Raising a lower bound a few operators at a time: one C=N bond and two lone pairs of formamidine with its H4–N1–C–N3 dihedral at 180°, in a state of higher spin

Formamidine (CH₄N₂, SMILES NC=N, with its heavy atoms numbered from the left), turned about its N1–C bond so that the dihedral H4–N1–C–N3 is 180° (from 8°). Bond lengths in Å: C–N3 1.26. We keep 8 electrons in 6 atom-centred combinations of RHF/6-31G* orbitals, and freeze the other 16. They are 1 = sp(C→N3), 2 = sp(N3→C), 3 = sp(N3), 4 = p(N1), 5 = p(C), 6 = p(N3).

Let a_p and b_p remove an up and a down electron from orbital p, and E_pq = a_p†a_q + b_p†b_q. Then H = Σ h_pq E_pq + ½ Σ (pq|rs) (E_pq E_rs − δ_qr E_ps) is defined by these rounded integrals, with h_pq = h_qp and (pq|rs) = (qp|rs) = (rs|pq). Any others are set to zero. That can drop small repulsion integrals, apart from their mean field, which we add to h. With that and the rounding, this H is only a model of the active space. Energies are in millihartree.
h11 = −3455, h22 = −4149, h33 = −3625, h44 = −2502, h55 = −3047, h66 = −3622, h12 = −718, h13 = 3, h14 = −10, h15 = −1, h16 = 1, h23 = −172, h24 = 6, h25 = 1, h26 = −1, h34 = 2, h35 = 2, h45 = −83, h46 = −24, h56 = −116
(11|11) = 830, (11|22) = 599, (11|33) = 406, (11|44) = 314, (11|55) = 634, (11|66) = 449, (22|22) = 1008, (22|33) = 644, (22|44) = 241, (22|55) = 436, (22|66) = 727, (33|33) = 732, (33|44) = 198, (33|55) = 324, (33|66) = 621, (44|44) = 677, (44|55) = 332, (44|66) = 216, (55|55) = 632, (55|66) = 362, (66|66) = 706
(12|12) = 19, (13|13) = 19, (15|15) = 80, (16|16) = 6, (23|23) = 48, (25|25) = 3, (26|26) = 85, (35|35) = 3, (36|36) = 71, (45|45) = 5, (56|56) = 7
(11|12) = 37, (11|13) = −63, (11|14) = −3, (11|23) = 15, (11|45) = −16, (22|12) = 21, (22|13) = −11, (22|23) = 30, (22|45) = −12, (22|46) = 10, (22|56) = −4, (33|12) = −11, (33|13) = 34, (33|23) = 23, (33|45) = −8, (33|46) = 9, (33|56) = −15, (44|13) = −24, (44|45) = −3, (44|46) = 10, (44|56) = −8, (55|12) = 10, (55|13) = −44, (55|23) = 14, (55|45) = −8, (55|56) = −9, (66|13) = 12, (66|23) = 20, (66|45) = −9, (66|46) = 10, (66|56) = −10
(12|13) = −8, (12|56) = 7, (14|15) = −8, (14|26) = −3, (15|16) = 13, (15|25) = 4, (15|26) = 26, (15|35) = −11, (15|36) = 11, (16|25) = 3, (16|26) = 8, (16|36) = 8, (25|26) = 6, (26|35) = −5, (26|36) = 41, (35|36) = −7

Here we take a higher spin than the mean field has, and keep the same orbitals and geometry.

E₀ is the lowest energy of this finite-basis H for N↑ = 5 up and N↓ = 3 down electrons. Write u_p = a_p†a_p and d_p = b_p†b_p for the occupations. ⟨H⟩ is linear in the moments, the expectation values of normal-ordered products, which make up the reduced density matrices (RDMs). As H is real, we can take the state to be real, so that a product and its adjoint have the same moment. Minimizing ⟨H⟩ over all values of the moments that meet a chosen set of necessary conditions is a semidefinite program, and gives a lower bound (the variational 2-RDM method, or bootstrap).

The N-representability conditions that we impose are:
- Sum rules: ⟨(N↑ − 5)X⟩ = ⟨(N↓ − 3)X⟩ = 0, where X is 1, a_p†a_q or b_p†b_q.
- Box bounds: a product of occupations has a moment between 0 and 1, and any other moment is within ±0.5.
- ⟨A†A⟩ ≥ 0 for each single operator A that is a product of one or two creators or annihilators.
- The square O†O has ⟨O†O⟩ ≥ 0 for every real combination O of the operators in a chosen basis, so that their moment matrix ⟨A†B⟩ is positive semidefinite. It has a block for each way of changing N↑ and N↓: a†a (with b†b and 1), a†b, b†a, aa, ba, bb, a†a†, a†b†, b†b†, a, b, a† and b†. Complete blocks give the P (pair), Q (hole pair) and G (particle–hole) conditions.

This H is small enough to diagonalize, so we do that first. To make a trial state, we take the main kets of the exact lowest state, and optimize and round their amplitudes. This trial state, which we don't normalize, gives an upper bound. In its kets, pq creates the singlet pair a_p†b_q† + a_q†b_p†, pp creates a_p†b_p†, and a lone p creates a_p†.
ψ = 500|22 33 44 5 6⟩ + 477|12 33 44 5 6⟩ + 364|11 33 44 5 6⟩ − 260|22 33 55 4 6⟩ − 242|12 33 55 4 6⟩ − 173|11 33 55 4 6⟩ + 84|12 33 66 4 5⟩ + 77|11 33 66 4 5⟩ + 72|22 33 66 4 5⟩ + 35|33 44 56 1 2⟩ − 22|11 26 44 3 5⟩ + 19|33 44 66 1 2⟩ + 13|16 22 44 3 5⟩ + 13|26 33 55 1 4⟩ − 12|11 22 44 5 6⟩ − 10|16 22 55 3 4⟩ + 10|33 44 55 1 2⟩ + 9|11 23 55 4 6⟩ − 8|11 24 33 5 6⟩ + 8|14 22 33 5 6⟩ + 7|11 22 33 4 6⟩ − 7|11 36 44 2 5⟩ + 7|11 44 56 2 3⟩ + 6|22 35 44 1 6⟩ + 6|24 33 55 1 6⟩ − 6|44 55 66 2 3⟩ + 5|11 22 55 4 6⟩ − 5|44 55 66 1 3⟩ + 4|11 26 55 3 4⟩ − 4|11 44 66 2 3⟩ − 4|22 36 55 1 4⟩ + 4|22 44 66 1 3⟩ + 4|26 33 44 1 5⟩ + 4|33 45 66 1 2⟩ − 3|11 25 66 3 4⟩ + 3|11 33 55 2 6⟩ − 3|22 33 55 1 6⟩ − 3|22 35 66 1 4⟩ − 2|11 22 33 4 5⟩ − 2|11 22 66 4 5⟩ + |11 44 55 2 3⟩
Its energy is U ≈ −16496.730, and its correlation energy, counted from the determinant of its most occupied natural orbitals, is 14.8. The orbitals hold 0.86, 1.14, 2.00, 1.78, 1.20 and 1.02 electrons. By the gap we mean U minus the lower bound, and by a gain or loss a rise or fall of the lower bound. We also solve with complete blocks beforehand, and use that bound and E₀ to judge our progress and decide when to stop.

We start with these operators in the basis:
Complete blocks: a†a, a†b, b†a
The bound is then −16498.233.

At each step we look for single operators or small groups that would rule out the current minimizer, and shortlist them, mainly by cheap estimates that use ψ. We try each candidate by solving again, and keep the one that raises the bound most per operator. Those that we show or work through are picked afterwards: the winner, and a sample that favours large gains and violations. Choices are made before rounding, and ties or very near ties are broken arbitrarily. Gains, losses and computed bounds follow from the rounded gaps, so a very small gain or loss shows as zero. Moments, matrix entries, weights and other diagnostics are each rounded from unrounded values, so they can disagree in the last digits, or show as zero when small. Numbers are computed in floating point unless they are called proved. Proved bounds are rounded outwards, and the windows between them come from the printed numbers, as do percentages. By the minimizer we mean the optimal moments, taken near their analytic centre if they aren't unique.

The dual solution is a certificate: it writes ⟨H⟩ as the bound plus nonnegative terms, such as weighted squares. A term's slack is its value in ψ, so the slacks add up to the gap and show where the bound, or ψ, falls short. In a tight certificate, an operator's square can therefore have a large weight only if the operator nearly annihilates ψ. A certificate's split into squares isn't unique, so squares that we quote in different places can come from different splits.

Step 1. The gap is 1.503. We try 14 candidates, and show 6.
Terms with most slack, taking at most one from each block: the square of d1 + 0.99 d2 + 0.6 u1 − 1.81 + … with weight 281 has 0.40; the square of a3†b2 − 0.81 a3†b1 + 0.41 a6†b6 − 0.18 a6†b5 + … with weight 378 has 0.17.
(a) The minimizer has ⟨a2†b2†b3a3⟩ = −0.010 (−0.005 in ψ; coefficient 96 in ⟨H⟩, counting every term with this moment) and ⟨u3d3⟩ = 0.994 (0.998 in ψ). For A = a3†b3†, B = a2†b2† and C = a1†b2†,
⟨A†A⟩ = 1 − ⟨u3⟩ − ⟨d3⟩ + ⟨u3d3⟩ = 0
⟨A†B⟩ = ⟨a2†b2†b3a3⟩ = −0.0105, ⟨B†B⟩ = 1 − ⟨u2⟩ − ⟨d2⟩ + ⟨u2d2⟩ = 0.1543
⟨A†C⟩ = ⟨a1†b2†b3a3⟩ = 0.0119, ⟨B†C⟩ = −⟨a1†a2⟩ + ⟨d2a1†a2⟩ = −0.2045, ⟨C†C⟩ = 1 − ⟨u1⟩ − ⟨d2⟩ + ⟨u1d2⟩ = 0.271
So O = A + 0.7B + 0.5C has ⟨O†O⟩ = −0.0026, against 0.00013 in ψ.
Adding a1†b2†, a2†b2† and a3†b3† gains 0.277.
(b) The minimizer has ⟨a2†b2†b3a3⟩ = −0.010 (−0.005 in ψ; coefficient 96 in ⟨H⟩) and ⟨u3d3⟩ = 0.994 (0.998 in ψ). For A = a3†b3†, B = a2†b2† and C = a2†b1†,
⟨A†A⟩ = 1 − ⟨u3⟩ − ⟨d3⟩ + ⟨u3d3⟩ = 0
⟨A†B⟩ = ⟨a2†b2†b3a3⟩ = −0.0105, ⟨B†B⟩ = 1 − ⟨u2⟩ − ⟨d2⟩ + ⟨u2d2⟩ = 0.1543
⟨A†C⟩ = ⟨a2†b1†b3a3⟩ = 0.0117, ⟨B†C⟩ = −⟨b1†b2⟩ + ⟨u2b1†b2⟩ = −0.2051, ⟨C†C⟩ = 1 − ⟨u2⟩ − ⟨d1⟩ + ⟨u2d1⟩ = 0.271
So O = A + 0.8B + 0.6C has ⟨O†O⟩ = −0.0033, against 0.00024 in ψ.
Adding a2†b1†, a2†b2† and a3†b3† gains 0.337.
(c) For A = a1†a6† and B = a2†a5†,
⟨A†A⟩ = 1 − ⟨u1⟩ − ⟨u6⟩ + ⟨u1u6⟩ = 0
⟨A†B⟩ = ⟨a1†a6†a5a2⟩ = 0.00018, ⟨B†B⟩ = 1 − ⟨u2⟩ − ⟨u5⟩ + ⟨u2u5⟩ = 0
So O = A − B has ⟨O†O⟩ = −0.00036, against 0 in ψ.
Adding a1†a6† and a2†a5† gains 0.012.
Gains from other candidates: a1†a5†, a1†a6† and a2†a5† → 0.018; a1†b1† and a1†b2† → 0.120; a1†b2† and a3†b3† → 0.071.
We keep a2†b1†, a2†b2† and a3†b3†. The operator a2†b1† + 1.2 a2†b2† puts an electron into the bonding combination of sp(C→N3) and sp(N3→C), φ1 + 1.2φ2 (where φ_p is orbital p), which already holds 0.99 down electrons. So its square averages to only 0.0026 in ψ, against 0.27 for a2†b1† alone. The new certificate has a2†b1† in the square of a2†b2† + 0.74 a2†b1† + 0.56 a3†b3†, with weight 215, and its cross terms with a2†b1† supply −317 of the coefficient −1436 of ⟨b1†b2⟩ in ⟨H⟩.

In tables, O combines the new operators, and perhaps some already in the basis, so that its square has a negative average at the minimizer.

Step 2. The gap is 1.166. We try 31 candidates, and show 10.
For A = a3†b3†, B = a6†b4† and C = a2†b2†,
⟨A†A⟩ = 1 − ⟨u3⟩ − ⟨d3⟩ + ⟨u3d3⟩ = 0.000273
⟨A†B⟩ = ⟨a3†b3†b4a6⟩ = 0.00024, ⟨B†B⟩ = 1 − ⟨u6⟩ − ⟨d4⟩ + ⟨u6d4⟩ = 0.00072
⟨A†C⟩ = ⟨a2†b2†b3a3⟩ = −0.00651, ⟨B†C⟩ = ⟨a2†b2†b4a6⟩ = −0.0010, ⟨C†C⟩ = 1 − ⟨u2⟩ − ⟨d2⟩ + ⟨u2d2⟩ = 0.155
So O = A − 0.3B + 0.04C has ⟨O†O⟩ = −0.000055, against 0.000033 in ψ.
Adding a6†b4† gains 0.004.
Other candidates:
add | O | ⟨O†O⟩ | in ψ | gain
a1†a5†, a2†a5† | a1†a5† + a2†a5† | −0.00027 | 0 | 0.014
a1†b1†, a1†b2† | a3†b3† + 0.8 a1†b1† + 0.8 a1†b2† | −0.0021 | 0.00029 | 0.164
a1†b1†, a1†b2†, a1†b3† | a3†b3† + 0.9 a1†b1† + 0.9 a1†b2† + 0.4 a1†b3† | −0.0030 | 0.00027 | 0.351
a1†b2† | a3†b3† − 0.95 a2†b1† + 0.9 a1†b2† | −0.0014 | 0.00028 | 0.088
a1†b3† | a2†b2† + 0.8 a2†b1† − 0.7 a1†b3† | −0.0016 | 0.00033 | 0.186
a2†b3† | a2†b2† + 0.78 a2†b1† + 0.5 a2†b3† | −0.00034 | 0.00021 | 0.051
a4†b4† | a3†b3† − a4†b4† − 0.04 a2†b1† | −0.00015 | 0.000085 | 0.009
a6†b5† | a2†b2† + 0.76 a2†b1† − 0.2 a6†b5† | −0.000059 | 0.00023 | 0.005
a6†b6† | a6†b6† + 0.8 a3†b3† | −0.00074 | 0.00021 | 0.038
We keep a1†b3†, which puts a pair into sp(C→N3) and sp(N3). Since a1†b3† puts an electron into the nearly full sp(N3), it nearly annihilates ψ, and its square averages to only 0.0003 there. The new certificate has a1†b3† in the square of a2†b2† + 0.77 a2†b1† − 0.34 a1†b3† + 0.03 a3†b3†, with weight 328.

Step 3. The gap is 0.980. We try 31 candidates, and show 8.
Terms with most slack: the square of d1 + 0.77 u1 + 0.69 a2†a1 − 0.73 + … with weight 395 has 0.25; the square of a2†b2† + 0.76 a2†b1† − 0.31 a1†b3† + 0.26 a3†b3† with weight 357 has 0.07.
For A = a3†b3†, B = a5†b6†, C = a1†b3† and D = a2†b1†,
⟨A†A⟩ = 1 − ⟨u3⟩ − ⟨d3⟩ + ⟨u3d3⟩ = 0.00029
⟨A†B⟩ = ⟨a3†b3†b6a5⟩ = 0.00043, ⟨B†B⟩ = 1 − ⟨u5⟩ − ⟨d6⟩ + ⟨u5d6⟩ = 0.0015
⟨A†C⟩ = −⟨a1†a3⟩ + ⟨d3a1†a3⟩ = 0.00012, ⟨B†C⟩ = ⟨a1†b3†b6a5⟩ = 0.00036, ⟨C†C⟩ = 1 − ⟨u1⟩ − ⟨d3⟩ + ⟨u1d3⟩ = 0.0015
⟨A†D⟩ = ⟨a2†b1†b3a3⟩ = 0.0086, ⟨B†D⟩ = ⟨a2†b1†b6a5⟩ = 0.0008, ⟨C†D⟩ = ⟨a1†b3†b1a2⟩ = 0.0087, ⟨D†D⟩ = 1 − ⟨u2⟩ − ⟨d1⟩ + ⟨u2d1⟩ = 0.271
So O = A − 0.3B + 0.2C − 0.04D has ⟨O†O⟩ = −0.00014, against 0.00012 in ψ.
Adding a5†b6† gains 0.022.
Other candidates:
add | O | ⟨O†O⟩ | in ψ | gain
a1†a3†, a2†a3† | a1†a3† − a2†a3† | −0.00025 | 0 | 0.017
a1†b1†, a1†b2† | a3†b3† + 0.8 a1†b1† + 0.8 a1†b2† | −0.0020 | 0.00029 | 0.165
a1†b1†, a1†b2†, a6†b6† | a3†b3† + 0.7 a1†b1† + 0.7 a1†b2† + 0.6 a6†b6† | −0.0025 | 0.00025 | 0.205
a1†b2† | a3†b3† − 0.9 a2†b1† + 0.89 a1†b2† | −0.0011 | 0.00013 | 0.107
a3†b2† | a3†b3† − 0.5 a3†b2† + 0.05 a2†b2† | −0.000036 | 0.000011 | 0.008
a4†b4† | a4†b4† − 0.8 a3†b3† − 0.04 a2†b2† | −0.000082 | 0.000049 | 0.006
a6†b6† | a6†b6† + 0.8 a3†b3† | −0.00063 | 0.00021 | 0.041
We keep a1†b2†, which puts a pair into sp(C→N3) and sp(N3→C). To see why a1†b2† and a2†b1† go together, note that a1†b2†|12 33 44 5 6⟩ = a2†b1†|12 33 44 5 6⟩. So this ket of ψ is annihilated by a1†b2† − a2†b1†. Its square averages to 0.0001 in ψ, against 0.27 for a1†b2† alone. The new certificate has a1†b2† in the square of a2†b1† − 0.69 a1†b2† − 0.39 a3†b3† − 0.37 a1†b3† + …, with weight 227, and its cross terms with a1†b2† supply −115 of the coefficient −344 of ⟨b2†b3⟩ in ⟨H⟩.

Step 4. The gap is 0.873. We try 31 candidates, and show 7.
(a) The minimizer has ⟨a1†b1†b3a3⟩ = −0.0089 (−0.0069 in ψ; coefficient 38 in ⟨H⟩). For A = a3†b3†, B = a1†b1† and C = a1†b2†,
⟨A†A⟩ = 1 − ⟨u3⟩ − ⟨d3⟩ + ⟨u3d3⟩ = 0.00029
⟨A†B⟩ = ⟨a1†b1†b3a3⟩ = −0.00887, ⟨B†B⟩ = 1 − ⟨u1⟩ − ⟨d1⟩ + ⟨u1d1⟩ = 0.2973
⟨A†C⟩ = ⟨a1†b2†b3a3⟩ = 0.00792, ⟨B†C⟩ = −⟨b1†b2⟩ + ⟨u1b1†b2⟩ = −0.28386, ⟨C†C⟩ = 1 − ⟨u1⟩ − ⟨d2⟩ + ⟨u1d2⟩ = 0.2711
So O = A + 0.7B + 0.7C has ⟨O†O⟩ = −0.00071, against 0.00020 in ψ.
Adding a1†b1† gains 0.058.
(b) The minimizer has ⟨d6⟩ = 0.0284 (0.0251 in ψ). For A = a6†b6† and B = a3†b3†,
⟨A†A⟩ = 1 − ⟨u6⟩ − ⟨d6⟩ + ⟨u6d6⟩ = 0
⟨A†B⟩ = ⟨a3†b3†b6a6⟩ = −0.00044, ⟨B†B⟩ = 1 − ⟨u3⟩ − ⟨d3⟩ + ⟨u3d3⟩ = 0.0003
So O = A + 0.7B has ⟨O†O⟩ = −0.00047, against 0.00018 in ψ.
Adding a6†b6† gains 0.049.
Gains from other candidates: a1†b1† and a5†b4† → 0.092; a1†b1† and a6†b6† → 0.098; a3†b1† → 0.014; a4†b6† → 0.008; a5†b6† → 0.027.
We keep a1†b1†, which puts a pair into sp(C→N3). The operator a1†b1† + 1.2 a1†b2† puts an electron into the bonding combination of sp(C→N3) and sp(N3→C), φ1 + 1.2φ2, which already holds 0.99 down electrons. So its square averages to only 0.0065 in ψ, against 0.30 for a1†b1† alone. The new certificate has a1†b1† in the square of a1†b2† + 0.97 a3†b3† + 0.66 a1†b1† + 0.32 a2†b2† + …, with weight 98.

Step 5. The gap is 0.815. We try 31 candidates, and show 8.
(a) For A = a2†a5† and B = a3†a6†,
⟨A†A⟩ = 1 − ⟨u2⟩ − ⟨u5⟩ + ⟨u2u5⟩ = 0
⟨A†B⟩ = ⟨a2†a5†a6a3⟩ = 0.00013, ⟨B†B⟩ = 1 − ⟨u3⟩ − ⟨u6⟩ + ⟨u3u6⟩ = 0
So O = A − B has ⟨O†O⟩ = −0.00026, against 0 in ψ.
Adding a2†a5† and a3†a6† gains 0.004.
(b) The minimizer has ⟨u5d4⟩ = 0.776 (0.779 in ψ) and ⟨a1†b1†b4a5⟩ = −0.0054 (−0.0032 in ψ; coefficient −16 in ⟨H⟩). For A = a5†b4†, B = a1†b1† and C = a1†b2†,
⟨A†A⟩ = 1 − ⟨u5⟩ − ⟨d4⟩ + ⟨u5d4⟩ = 0
⟨A†B⟩ = ⟨a1†b1†b4a5⟩ = −0.00541, ⟨B†B⟩ = 1 − ⟨u1⟩ − ⟨d1⟩ + ⟨u1d1⟩ = 0.2974
⟨A†C⟩ = ⟨a1†b2†b4a5⟩ = 0.00468, ⟨B†C⟩ = −⟨b1†b2⟩ + ⟨u1b1†b2⟩ = −0.2838, ⟨C†C⟩ = 1 − ⟨u1⟩ − ⟨d2⟩ + ⟨u1d2⟩ = 0.2712
So O = A + 0.5B + 0.5C has ⟨O†O⟩ = −0.00048, against 0.00014 in ψ.
Adding a5†b4† gains 0.034.
(c) The minimizer has ⟨d1d2⟩ = 0.00076 (0.0012 in ψ), ⟨d1d3⟩ = 0.426, ⟨d2d3⟩ = 0.5686, ⟨d1b2†b3⟩ = −0.01719, ⟨d2b1†b3⟩ = 0.02123 and ⟨d3b1†b2⟩ = 0.4888. For O = b2b1 + 0.18 b3b2 − 0.16 b3b1,
⟨O†O⟩ = ⟨d1d2⟩ + 0.0324⟨d2d3⟩ + 0.0256⟨d1d3⟩ − 0.36⟨d2b1†b3⟩ − 0.32⟨d1b2†b3⟩ − 0.0576⟨d3b1†b2⟩ = 0.00076 + 0.01842 + 0.01091 − 0.00764 + 0.00550 − 0.02815 = −0.00020, against 0.00033 in ψ.
Adding b2b1, b3b1 and b3b2 gains 0.016.
Gains from other candidates: a2†b3† → 0.034; a2†b5† → 0.003; a5†b2† → 0.003; a5†b6† → 0.038; a6†b6† → 0.040.
We keep a6†b6†, which puts a pair into p(N3).

Step 6. The gap is 0.775. We try 30 candidates, and show 6.
Slack in each block or other part of the certificate, leaving out any that rounds to zero: single operators 0.01, a†a 0.55, a†b 0.14, b†a 0.02, a†b† 0.06.
add | O | ⟨O†O⟩ | in ψ | gain
b2b1, b3b1, b3b2 | b2b1 + 0.17 b3b2 − 0.16 b3b1 | −0.00021 | 0.00033 | 0.016
b2b1, b3b2, b4b2 | b2b1 + 0.04 b3b2 + 0.02 b4b2 | −0.00015 | 0.00028 | 0.014
a1†a5†, a2†a5† | a1†a5† + a2†a5† | −0.00016 | 0 | 0.007
a2†b3† | a1†b1† + a1†b2† − a2†b3† | −0.00067 | 0.00032 | 0.038
a5†b4† | a5†b4† + 0.5 a1†b1† + 0.5 a1†b2† | −0.00056 | 0.00014 | 0.029
a5†b6† | a6†b6† − 0.4 a1†b2† + 0.4 a5†b6† − 0.38 a1†b1† | −0.00022 | 0.000021 | 0.053
We keep a5†b6†, which puts a pair into p(C) and p(N3).

Step 7. The gap is 0.722. We try 30 candidates, and show 9.
(a) The minimizer has ⟨a1†b2†b3a2⟩ = −0.0120 (−0.0128 in ψ; coefficient 0 in ⟨H⟩). For A = a2†b3†, B = a1†b1†, C = a1†b2† and D = a5†b6†,
⟨A†A⟩ = 1 − ⟨u2⟩ − ⟨d3⟩ + ⟨u2d3⟩ = 0.00108
⟨A†B⟩ = ⟨a1†b1†b3a2⟩ = 0.01327, ⟨B†B⟩ = 1 − ⟨u1⟩ − ⟨d1⟩ + ⟨u1d1⟩ = 0.29746
⟨A†C⟩ = ⟨a1†b2†b3a2⟩ = −0.01198, ⟨B†C⟩ = −⟨b1†b2⟩ + ⟨u1b1†b2⟩ = −0.28387, ⟨C†C⟩ = 1 − ⟨u1⟩ − ⟨d2⟩ + ⟨u1d2⟩ = 0.27119
⟨A†D⟩ = ⟨a2†b3†b6a5⟩ = −0.00043, ⟨B†D⟩ = ⟨a1†b1†b6a5⟩ = −0.00064, ⟨C†D⟩ = ⟨a1†b2†b6a5⟩ = 0.00089, ⟨D†D⟩ = 1 − ⟨u5⟩ − ⟨d6⟩ + ⟨u5d6⟩ = 0.0014
So O = A − 0.9B − 0.9C + 0.4D has ⟨O†O⟩ = −0.00080, against 0.00021 in ψ.
Adding a2†b3† gains 0.051.
(b) For A = a2†a5†, B = a3†a6† and C = a2†a6†,
⟨A†A⟩ = 1 − ⟨u2⟩ − ⟨u5⟩ + ⟨u2u5⟩ = 0
⟨A†B⟩ = ⟨a2†a5†a6a3⟩ = 0.00009, ⟨B†B⟩ = 1 − ⟨u3⟩ − ⟨u6⟩ + ⟨u3u6⟩ = 0
⟨A†C⟩ = −⟨a5†a6⟩ + ⟨u2a5†a6⟩ = −0.00004, ⟨B†C⟩ = −⟨a2†a3⟩ + ⟨u6a2†a3⟩ = 0.00006, ⟨C†C⟩ = 1 − ⟨u2⟩ − ⟨u6⟩ + ⟨u2u6⟩ = 0
So O = A − B + 0.8C has ⟨O†O⟩ = −0.00034, against 0 in ψ.
Adding a2†a5†, a2†a6† and a3†a6† gains 0.009.
Gains from other candidates: b2b1, b3b1 and b3b2 → 0.014; a2†b4† → 0.005; a2†b5† → 0.003; a3†b1† → 0.006; a4†b3† → 0.000; a4†b4† → 0.007; a5†b4† → 0.035.
We keep a2†b3†, which puts a pair into sp(N3→C) and sp(N3). Since a2†b3† puts an electron into the nearly full sp(N3), it nearly annihilates ψ, and its square averages to only 0.0006 there. The new certificate has a2†b3† in the square of a1†b2† + 0.63 a1†b1† − 0.59 a2†b1† − 0.44 a2†b3† − 0.31 a2†b2† + …, with weight 148, and its cross terms with a2†b3† supply 40 of the coefficient 60 of ⟨u2b2†b3⟩ in ⟨H⟩.

Step 8. The gap is 0.671. We try 31 candidates, and show 5.
Terms with most slack: the square of d1 − 0.71 u6 + 0.64 d5 − 0.54 + … with weight 303 has 0.16; the square of a1†b2† − 0.81 a2†b1† + 0.53 a1†b1† − 0.46 a2†b2† + … with weight 172 has 0.040.
add | O | ⟨O†O⟩ | in ψ | gain
b2b1, b3b2, b4b2 | b2b1 + 0.04 b3b2 + 0.02 b4b2 | −0.00018 | 0.00028 | 0.025
b2b1, b3b2, b5b2 | b2b1 + 0.04 b3b2 + 0.03 b5b2 | −0.00018 | 0.00028 | 0.024
a2†a5†, a2†a6†, a3†a6† | a3†a6† − 0.9 a2†a5† − 0.8 a2†a6† | −0.00029 | 0 | 0.008
a5†b4† | a5†b4† + 0.6 a1†b1† + 0.6 a1†b2† | −0.00077 | 0.00021 | 0.036
a6†b4† | a1†b3† + 0.9 a2†b3† + 0.8 a6†b4† | −0.00048 | 0.00014 | 0.004
We keep a5†b4†, which puts a pair into p(N1) and p(C).

Step 9. The gap is 0.635. We try 30 candidates, and show 12.
(a) The minimizer has ⟨u5d4⟩ = 0.7760 (0.7792 in ψ). For A = a5†b4†, B = a6†b5†, C = a5†b6† and D = a2†b2†,
⟨A†A⟩ = 1 − ⟨u5⟩ − ⟨d4⟩ + ⟨u5d4⟩ = 0.000062
⟨A†B⟩ = ⟨a5†b4†b5a6⟩ = 0.00030, ⟨B†B⟩ = 1 − ⟨u6⟩ − ⟨d5⟩ + ⟨u6d5⟩ = 0.00122
⟨A†C⟩ = −⟨b4†b6⟩ + ⟨u5b4†b6⟩ = 0.00001, ⟨B†C⟩ = ⟨a5†b6†b5a6⟩ = 0.00087, ⟨C†C⟩ = 1 − ⟨u5⟩ − ⟨d6⟩ + ⟨u5d6⟩ = 0.0014
⟨A†D⟩ = ⟨a2†b2†b4a5⟩ = −0.0030, ⟨B†D⟩ = ⟨a2†b2†b5a6⟩ = −0.0004, ⟨C†D⟩ = ⟨a2†b2†b6a5⟩ = −0.001, ⟨D†D⟩ = 1 − ⟨u2⟩ − ⟨d2⟩ + ⟨u2d2⟩ = 0.16
So O = A − 0.4B + 0.2C + 0.02D has ⟨O†O⟩ = −0.00012, against 0.000031 in ψ.
Adding a6†b5† gains 0.019.
(b) The minimizer has ⟨u5d4⟩ = 0.7760 (0.7792 in ψ) and ⟨b4†b6⟩ = 0.1356 (0.1333 in ψ; coefficient −48 in ⟨H⟩). For A = a5†b4†, B = a5†b5† and C = a5†b6†,
⟨A†A⟩ = 1 − ⟨u5⟩ − ⟨d4⟩ + ⟨u5d4⟩ = 0.00006
⟨A†B⟩ = −⟨b4†b5⟩ + ⟨u5b4†b5⟩ = −0.00027, ⟨B†B⟩ = 1 − ⟨u5⟩ − ⟨d5⟩ + ⟨u5d5⟩ = 0.00042
⟨A†C⟩ = −⟨b4†b6⟩ + ⟨u5b4†b6⟩ = 0.00001, ⟨B†C⟩ = −⟨b5†b6⟩ + ⟨u5b5†b6⟩ = −0.00065, ⟨C†C⟩ = 1 − ⟨u5⟩ − ⟨d6⟩ + ⟨u5d6⟩ = 0.0014
So O = A + 0.9B + 0.4C has ⟨O†O⟩ = −0.00032, against 0.00011 in ψ.
Adding a5†b5† gains 0.022.
Gains from other candidates: b2b1, b3b2 and b4b2 → 0.029; a2†a5†, a2†a6† and a3†a6† → 0.007; a2†b4† → 0.004; a2†b5† → 0.003; a3†b2† → 0.017; a4†b1† → 0.000; a4†b6† → 0.001; a6†b1† → 0.001; a6†b2† → 0.002; b1†b6†, b2†b6† and b3†b6† → 0.009.
We keep a5†b5†, which puts a pair into p(C). The new certificate has a5†b5† in the square of a2†b1† − 0.77 a1†b2† + 0.64 a2†b2† + 0.59 a5†b5† + 0.58 a5†b4† + …, with weight 69, and its cross terms with a5†b5† supply −47 of the coefficient −166 of ⟨b4†b5⟩ in ⟨H⟩.

Step 10. The gap is 0.613. We try 46 candidates.
As a check, we then solve for each operator not yet in block a†b†, with these gains: a1†b4† → 0.005; a1†b5† → 0.004; a1†b6† → 0.003; a2†b4† → 0.005; a2†b5† → 0.004; a2†b6† → 0.003; a3†b1† → 0.011; a3†b2† → 0.018; a3†b4† → 0.001; a3†b5† → 0.000; a3†b6† → 0.000; a4†b1† → 0.001; a4†b2† → 0.001; a4†b3† → 0.000; a4†b4† → 0.005; a4†b5† → 0.001; a4†b6† → 0.001; a5†b1† → 0.003; a5†b2† → 0.003; a5†b3† → 0.000; a6†b1† → 0.002; a6†b2† → 0.003; a6†b3† → 0.001; a6†b4† → 0.001; a6†b5† → 0.007.
The best of these is also the best of our candidates. We keep a3†b2†, which puts a pair into sp(N3→C) and sp(N3).

Step 11. The gap is 0.595. We try 45 candidates, and show 6.
add | O | ⟨O†O⟩ | in ψ | gain
b2b1, b3b1, b3b2, b4b2 | b2b1 + 0.17 b3b2 − 0.15 b3b1 + 0.02 b4b2 | −0.00037 | 0.00020 | 0.065
b2b1, b3b2, b4b2 | b2b1 + 0.04 b3b2 + 0.02 b4b2 | −0.00020 | 0.00028 | 0.029
a2†a5†, a2†a6†, a3†a6† | a3†a6† − 0.9 a2†a5† − 0.5 a2†a6† | −0.00028 | 0 | 0.007
a1†b4†, a1†b5†, a6†b3† | a6†b3† + 0.2 a1†b4† + 0.1 a1†b5† | −0.00023 | 0.00010 | 0.013
a4†b4† | a4†b4† − 0.6 a5†b4† + 0.33 a2†b1† − 0.32 a1†b2† | −0.00010 | 0.000026 | 0.005
a6†b4† | a1†b3† + 0.9 a2†b3† + 0.9 a6†b4† | −0.00017 | 0.00017 | 0.001
We keep b2b1, b3b1, b3b2 and b4b2. The operator b3b2 − 1.2 b3b1 takes an electron from the antibonding combination of sp(N3→C) and sp(C→N3), φ2 − 1.2φ1, which holds only 0.005 down electrons. So its square averages to only 0.010 in ψ, against 0.57 for b3b2 alone. The new certificate has b3b2 in the square of b2b1 + 0.14 b3b2 − 0.12 b3b1 + …, with weight 288, and its cross terms with b3b2 supply −10 of the coefficient −22 of ⟨d3b1†b2⟩ in ⟨H⟩.

With 16 operators added, the bound is −16497.260 and the gap is 0.530. We stop here, because little is left to gain in this way.

Gains from completing one block: aa → 0.000; ba → 0.000; bb → 0.019; a†a† → 0.027; a†b† → 0.196; b†b† → 0.010.
Completing every block, which gives all of P, Q and G, would leave a gap of 0.260. Adding the T1 and T2 conditions as well, ⟨O†O + OO†⟩ ≥ 0 for every cubic O, would leave 0.034.

To see which of the first 10 choices still matter, we take each out of the final basis in turn:
operators | gain when added | loss if removed now
a2†b1†, a2†b2†, a3†b3† | 0.337 | 0.472
a1†b3† | 0.186 | 0.073
a1†b2† | 0.107 | 0.197
a1†b1† | 0.058 | 0.096
a6†b6† | 0.040 | 0.081
a5†b6† | 0.053 | 0.084
a2†b3† | 0.051 | 0.067
a5†b4† | 0.036 | 0.055
a5†b5† | 0.022 | 0.027
a3†b2† | 0.018 | 0.019

The sum-of-squares certificate for the conditions that we chose, rounded to rational numbers and verified in exact arithmetic, proves E₀ ≥ −16497.260. These are some of its main squares:
weight | operator | slack
552 | u2 − 0.69 a2†a1 + 0.52 a1†a2 − 1.07 + … | 0.06
456 | a2†b2 − 0.52 a2†b1 + 0.41 a1†b1 + 0.19 a1†b2 + … | 0.01
358 | a1†b2† + 0.5 a1†b1† − 0.37 a2†b1† − 0.2 a2†b3† + … | 0.01
169 | d1 + 0.59 u3 + 0.5 u1 − 1.48 + … | 0.05
160 | a2†b1† + 0.92 a2†b2† − 0.3 a1†b3† + 0.28 a1†b1† + … | 0.01
124 | b2†a1 + 0.79 b1†a1 − 0.78 b2†a2 − 0.77 b1†a2 + … | 0.02
The operator u2 − 1.2 a2†a1 takes an electron from the antibonding combination of sp(N3→C) and sp(C→N3), φ2 − 1.2φ1, which holds only 0.007 up electrons. So its square averages to only 0.013 in ψ, against 0.57 for u2 alone.

With the trial state, we have proved −16497.260 ≤ E₀ ≤ −16496.729, a window of 0.531, or 3.6% of ψ's correlation energy. Our earlier diagonalization gave E₀ ≈ −16496.764, so the lower bound is off by 0.496 and the upper by 0.035.